Sums of squares for a spin-½ chain with XZ, ZX and X terms

Each site n ∈ ℤ has a spin ½, with Pauli matrices Xₙ, Yₙ, Zₙ, and

H = Σₙ [−XₙZₙ₊₁ − ZₙXₙ₊₁ + Xₙ].

Bound the ground-state energy per site, e, by writing H as a constant plus squares.

Bounds are rounded outwards (lower ones down, upper ones up), but values after ≈ are rounded to the nearest. Gaps come from the printed numbers.

Term by term, e ≥ −3. Anticommuting terms do better, with a term shared among its translates where that helps: (−X₁Z₂ + X₂)² = 2 and (−0.5Z₁X₂ − 0.5Z₂X₃)² = 0.5, so e ≥ −√2 − √0.5 ≥ −2.122.

A square A†A has a nonnegative mean, and a Pauli string's lies in [−1, 1]. Write ≃ for equality once summed over translates.
A = 6 + 12X₂ − 2X₄ + 5iX₁Y₂ + 5iY₂X₃ has A†A = 234 + 144X₂ − 24X₄ − 120X₁Z₂ − 120Z₂X₃ + 50X₁X₃ − 48X₂X₄ ≃ 234 + 120X₁ − 120X₁Z₂ − 120Z₁X₂ + 2X₁X₃.
The summand of H is then ≃ (1/120) A†A − 39/20 − (1/60) X₁X₃, so e ≥ −39/20 − 1/60 = −59/30 ≈ −1.9667.

Matrix-product states of bond dimension χ give e ≤ −1.89418 (χ = 2), −1.894858 (χ = 4) and −1.894859 (χ = 8 to 32). The best product state found has −1.760173, which puts the correlation energy at about 0.134686. Gaps to −1.894859 below are fractions of that.

A semidefinite program finds the best squares built from all strings, of limited length, in a window of sites, with leftover terms of H bounded by their size:

most factors | most sites spanned | window | strings | e ≥ | gap | time
1 | 1 | 4 | 13 | −2.189 | 218% | 0.02 s
1 | 1 | 12 | 37 | −2.185 | 215% | 0.03 s
2 | 2 | 4 | 40 | −1.906 | 8.3% | 0.03 s
2 | 2 | 10 | 112 | −1.89523 | 0.28% | 0.4 s
2 | 3 | 6 | 100 | −1.89579 | 0.69% | 0.2 s
3 | 3 | 4 | 112 | −1.906 | 8.3% | 0.1 s
3 | 3 | 6 | 208 | −1.89574 | 0.65% | 2 s
2 | 3 | 10 | 184 | −1.894941 | 0.061% | 2 s

So −1.894941 ≤ e ≤ −1.894859. The lower bound comes from the row (2, 3, 10), by a separate certificate that is not printed. The row (2, 2, 10) falls from −1.89523 to −1.8984 when the squares may not use Yₙ anywhere, −1.8965 without Zₙ, −1.8965 without ZₙZₙ₊₁, −1.8960 without XₙXₙ₊₁, −1.89571 without Xₙ, −1.89540 without the identity, −1.89536 without ZₙXₙ₊₁ and −1.89536 without XₙZₙ₊₁. Other strings, which it uses no more than these, were not tested.

uncertified mean | best row's optimum | trial state
XₙZₙ₊₁ | 0.585 | 0.585
ZₙXₙ₊₁ | 0.585 | 0.585
Xₙ | −0.725 | −0.726
XₙXₙ₊₂ | 0.558 | 0.558